16 s and d bosons between the U(5), O(6) and SU(3) limits: the lowest L = 2 level

In the interacting boson model of a nucleus, 16 bosons occupy one s and five d states. With n_d the number of d bosons, d̃_m = (−1)^m d_(−m) and T_k = [d† × d̃] coupled to rank k,
H = 80 n_d − Q·Q, Q = d†s + s†d̃ − 0.8 (√7/2) T₂,
in units of the quadrupole strength. Bound E, the lowest energy with angular momentum L = 2.

After allowing for any numerical error, bounds are rounded outwards (lower ones down, upper ones up), and gaps come from the printed numbers. In the pair matrices, diagonal elements are rounded down, and the others away from zero.

Q = 0.2 Q′ + 0.8 Q″ mixes generators of O(6) and SU(3), so Q·Q = 0.2 Q′·Q′ + 0.8 Q″·Q″ − 0.28 T₂·T₂. In the labels σ of O(6) and τ of O(5), Q′·Q′ = σ(σ + 4) − τ(τ + 3), while Q″·Q″ = C/2 − 3L(L + 1)/8 with the SU(3) Casimir C = λ² + μ² + λμ + 3λ + 3μ, and T₂·T₂ = [4n_d(n_d + 5) − 4τ(τ + 3) + L(L + 1)]/14. So at L = 2, H = f − 0.2 σ(σ + 4) − 0.4 C, with f = 80.4 n_d + 0.08 n_d² + 0.12 τ(τ + 3) + 1.92, and E is at least the sum of the parts' minima. This L allows τ = 1, 2, 4, 5, 7, … with n_d = τ, τ + 2, …, and f is least at n_d = 1, τ = 1. With σ ≤ 16 and C ≤ 32·35 (at λ = 32, μ = 0), E ≥ 82.88 − 64 − 448 ≥ −429.12. The first two parts both conserve τ, and together are tridiagonal in n_d, since σ(σ + 4) = 16·20 − P†P with P = d̃·d̃ − s². At τ = 1 the diagonal is (60.88, 214.32, 371.6, 532.72, 697.68, 866.48, 1039.12, 1215.6) and the off-diagonal −0.2·(√2940, √5616, √7260, √7488, √6300, √4080, √1596), with no eigenvalue below 60.11. Next, τ = 2 has none below 135.79, τ = 4 none below 289.69 and τ = 5 none below 367.90, nor do the remaining τ. So E ≥ 60.11 − 448 ≥ −387.89.

H is also a sum over 120 pairs, once one-body terms are shared among 15 partners. On the pair states (s², d²) of spin 0, (sd, d²) of spin 2 and d² of spin 4, the pair Hamiltonian, rounded so that its lowest eigenvalues can only fall, is [−0.6667, −4.4722; −4.4722, 8.144], [2.8586, 2.9934; 2.9934, 10.864] and 9.744, with lowest eigenvalues ≥ −2.539, 1.863 and 9.744. So E ≥ 120·(−2.539) ≥ −304.68. Fixing ⟨L·L⟩ = 6 gives −172.51. That optimum is no state, since its unrounded moments give ⟨|d†s − s†d̃|²⟩ ≈ −110 and ⟨T₃·T₃⟩ ≈ −7.9.

Squares of one-body operators can't be negative, so they can be subtracted from H first, as can any multiple of L·L − 6, which vanishes in this sector. The best choice, rounded, is O₁†·O₁ + 1.122 (L·L − 6), with O₁ = −0.48 d†s + 1.61 s†d̃ + 0.57 (√7/2) T₂. The pair matrices become [−0.7642, −1.0161; −1.0161, 19.2079], [−0.6441, 1.7884; 1.7884, 16.5767] and −0.8199, with lowest eigenvalues ≥ −0.8158, −0.8279 and −0.8199. So E ≥ 120·(−0.8279) ≥ −99.35. Unrounded, the bound is −97.99. Reoptimized, it falls to −135.37 without the squares of rank 2, while any other one kind can be left out to these digits.

The lowest L = 2 states of the three symmetry limits, and diagonalization (885 states), give upper bounds. The relaxations' moments are uncertified.
source | bound on E | ⟨n_d⟩ | ⟨n_d²⟩ | ⟨Q·Q⟩
U(5) vibrator | ≤ −27.11 | 1.00 | 1.00 | 107.12
O(6) γ-soft rotor | ≤ 229.58 | 7.18 | 55.82 | 344.54
SU(3) rotor | ≤ 339.98 | 10.35 | 110.98 | 488.41
diagonalization | ≤ −60.11 | 1.70 | 4.20 | 196.35
with squares (30 ms) | ≥ −97.99 | 0.65 | 2.93 | 150.10
pairs and L·L (20 ms) | ≥ −172.51 | 1.26 | 20.13 | 273.17
So −97.99 ≤ E ≤ −60.11, with the lower bound from the unrounded squares, which aren't printed. Relative to the quadrupole energy 196.35, the gaps are 188% for the separate Casimirs, 167% for the tridiagonal bound, 57% for pairs with ⟨L·L⟩ fixed and 19% with squares. Those last two fix only the mean of L·L, and mixing 1/176 of the true L = 32 level into the L = 0 one meets that at the energy (1/176)·1169.28 + (175/176)·(−103.84) ≈ −96.61, which no positivity condition could exclude.

Two lower bounds and the upper bound, for even L up to 8:
L | tridiagonal | with squares | E ≤
0 | −464.64 | −104.66 | −103.84
2 | −387.89 | −97.99 | −60.11
4 | −307.73 | −82.07 | −12.35
6 | −224.16 | −56.64 | 40.60
8 | −137.19 | −21.69 | 98.88
E(2) − E(0) lies between 5.85 and 44.55, and the ratio [E(4) − E(0)]/[E(2) − E(0)] between 0.49 and 15.64.